Ground state of 12 particles with the Riesz repulsion 1/r² in a 2D harmonic trap

12 identical classical particles move in 2 dimensions, each with the energy U = ρ²/2 at distance ρ from the centre. Each of the 66 pairs adds v = 1/r², with r the straight-line distance. Enclose the lowest energy E₀ over all configurations.

Bounds are rounded outwards (lower ones down, upper ones up). Gaps come from the printed bounds, and shares of the gap are rounded so that they add up.

The tangent in r² at r = 2.22 gives v ≥ 0.40581 − 0.041171r² (rounded outwards). As Σ_pairs r² ≤ 12 Σρ², each particle is left with U − 0.494052ρ² ≥ 0, and E₀ ≥ 26.78. A regular 12-gon at ρ = 1.86 has the distances 0.963, 1.86, 2.63, 3.222, 3.593, 3.72. Unrounded, they give v = 1.079, 0.2891, 0.1445, 0.09635, 0.07745, 0.07226, with U = 1.7298, so E₀ ≤ 41.43.

The best of 600 numerical descents (3 mirror lines), with its particles grouped by ρ, and with distances and energies from the unrounded positions:
particles | ρ | azimuths φ (°) | nearest r | ΣU | Σv within
3 | 0.736 | 60 180 300 | 1.274 | 0.81169 | 1.84800
9 | 1.75 to 2.04 | 0 40 80 120 160 200 240 280 320 | 1.311 | 17.10105 | 7.81989
Pairs between rows add 8.24485. The total, verified and rounded up, gives E₀ ≤ 35.8255.

Let K(x, x′) = Σ_m K_m(ρ, ρ′) cos m(φ − φ′). If each K_m is a positive semidefinite form in a few functions of ρ, then Σ_ij K, with i = j included, is a sum of squares. Subtracting it and sharing the one-body terms among the pairs gives E₀ ≥ 66 min [v − 2K(x, x′) + W(x) + W(x′)] with W = [U − K(x, x)]/11. With functions adapted to the trial configuration above, a semidefinite program picks K at sampled positions, and the minimum is then bounded rigorously on small cells, and far out by the growth of U. Its dual, the relaxed optimum, is a pair distribution that no configuration need have. The table gives its (uncertified) particle count and mean ρ in zones cut midway between the rows above. Gaps are relative to 12a|v′(a)| = 14.0, with a = 1.31 the median nearest distance.
functions for m = 0, 1, … | relaxed optimum | lower bound | gap | seconds
3 1 1 1 | 8.9 at 1.13, 3.1 at 2.22 | 30.13 | 41% | 6.2
4 2 2 1 1 | 3.65 at 0.83, 8.35 at 1.88 | 34.00 | 13% | 6.6
5 3 3 2 2 1 1 1 | 3.51 at 0.81, 8.49 at 1.96 | 35.508 | 2.3% | 7.3
6 5 4 4 3 3 2 2 2 1 1 1 | 3.54 at 0.81, 8.46 at 1.98 | 35.7637 | 0.44% | 13
8 7 6 6 5 5 4 4 3 3 3 2 2 2 1 1 | 3.45 at 0.8, 8.55 at 1.98 | 35.7904 | 0.25% | 19

A harmonic costs nothing on a thin ring where its own sum vanishes. On the trial's largest row, the unrounded angles give Σ_ij cos m(φ − φ′) = 0, 0, 0.02, 0, 0, 0.07, 0, 0, 80.68, 0, 0, 0.3, 0, 0 for m = 1 to 14. Of the best kernel's gap of 0.0351 (with shares from unrounded values), 48% is the trial's Σ_ij K, led by m = 0 (35%), m = 3 (8%) and m = 9 (3%). Passing from sampled positions to whole cells loses 15%, and the rest is pairs above the minimum.

The number n of particles with ρ < 1.25 is 3 in the trial and 3.45 in the best kernel's relaxed optimum. Once n is fixed, pairs with two, one or no particles there can have separate minima. For n = 3 a new kernel gives 3 × 0.5240382 + 27 × 0.538679 + 36 × 0.5472441 ≥ 35.8172. One more kernel is made for n = 0 to 2 together and one for n = 4 to 12 together (49 s in all), and each n takes the best bound from any kernel, the earlier ones included:
n | E, at least
0 | 36.2248
1 | 36.1299
2 | 35.9765
3 | 35.8172
4 | 35.8226
5 | 35.9750
6 to 12 | 36.1342
Bounds above 35.8255 rule out all but n = 3 and 4 for a ground state. In all, 35.8172 ≤ E₀ ≤ 35.8255, a gap of 0.059% against the tangent's 65%.